A one-dimensional cluster ABC with contact forces

The real line holds one particle A of mass 3, one particle B of mass 4 and a fixed centre C. H = Σpᵢ²/2mᵢ + Σgᵢⱼδ(xᵢ − xⱼ) over three pairs (ħ = 1), where g(AB) = −3, g(AC) = −2 and g(BC) = −1. Is ABC stable, and where is the bottom E of its spectrum?

Decimal bounds, including those on the margin of stability, are rounded outwards (lower ones down, upper ones up). Percentages come from the printed bounds.

A pair of reduced mass μ has the cusp exp(−κ|x|), with κ = −μg: κ(AB) = 3 × 12/7 = 36/7, κ(AC) = 2 × 3 = 6 and κ(BC) = 1 × 4 = 4. So AB is bound at −½ × 36/7 × 3 = −54/7, AC is bound at −½ × 6 × 2 = −6 and BC is bound at −½ × 4 × 1 = −2.

Share each particle's kinetic energy equally among its attractive pairs (two for A, two for B), which then have reduced masses μ(AB) = 24/7, μ(AC) = 6 and μ(BC) = 8. That gives E ≥ −Σμg²/2 = −220/7 ≥ −31.4286.

Barta: E is at least the least Hψ/ψ of any positive ψ. The product ψ of the three cusps cancels every δ, and decays in each gap at the rate a = Σκ of the pairs spanning it. With vᵢ = −∂ᵢ ln ψ/mᵢ, the three orderings up to reflection have
ordering | a | v | Hψ/ψ = −Σ½mv² | probability
ABC | 78/7, 10 | −26/7, 2/7, 0 | −1014/49 − 8/49 = −146/7 | 16/53
ACB | 78/7, 64/7 | −26/7, 0, 16/7 | −1014/49 − 512/49 = −218/7 | 35/106
BAC | 64/7, 10 | −16/7, −2/7, 0 | −512/49 − 6/49 = −74/7 | 39/106
The least value, in ACB, proves E ≥ −218/7 ≥ −31.1429. The probabilities go as 1/Πa, and averaging gives E ≤ −7594/371 ≤ −20.4690.

The v need not be a gradient. Squaring ∂ᵢ + mᵢvᵢ proves E ≥ −max Σ½mv² whenever the separation speeds of two neighbours, before and after their exchange, add up to at least −2g: 6 for AB, 4 for AC and 2 for BC. The centre C keeps v = 0. The optimum rounds to this, with v reversed and negated in mirror images.
ordering | v | Σ½mv²
ABC | −3.79, −0.06, 0 | 21.55335
ACB | −3.07, 0, 1.94 | 21.66455
BAC | −3.2, −0.93, 0 | 21.77735
In ACB, for instance, AC has 3.07 + 0.93 = 4 with CAB and CB has 1.94 + 0.06 = 2 with ABC. Hence E ≥ −21.77735.

For an upper bound, let the rate in a gap depend freely on the two groups that it separates: a = 10.5 for A–BC, 9.7 for B–AC and 11.8 for C–AB.
ordering | probability | v | Σ½mv² | contacts Σga
ABC | 0.3031 | −3.5, −0.325, 0 | 18.59 | −31.5 − 11.8 = −43.3
ACB | 0.3688 | −3.5, 0, 2.425 | 30.14 | −21 − 9.7 = −30.7
BAC | 0.3281 | −2.425, −0.7, 0 | 12.50 | −29.1 − 23.6 = −52.7
The unrounded entries give E ≤ −20.8910, and sums of 3, 8 and 24 such functions give −20.9867, −21.1767 and −21.2177 (0.45 s).

Against E ≤ −21.2177, relative gaps are 48% for shared kinetic energy, 47% for Barta and 2.1% for the unrounded v, whose bound is −21.6614 (5 ms). Uncertified, the optimum's multipliers (and the trial state) give probability 0.443 (0.404) to ACB, 0.263 (0.303) to BAC and 0.294 (0.293) to ABC, while ⟨δ⟩ is 6.71 (6.53) for AB, 8.17 (7.86) for AC and 6.86 (7.11) for BC.

Thresholds are −54/7 for C + AB, −6 for B + AC and −2 for A + BC. So ABC is stable, by at least 13.5034 and at most 13.9472, against C + AB.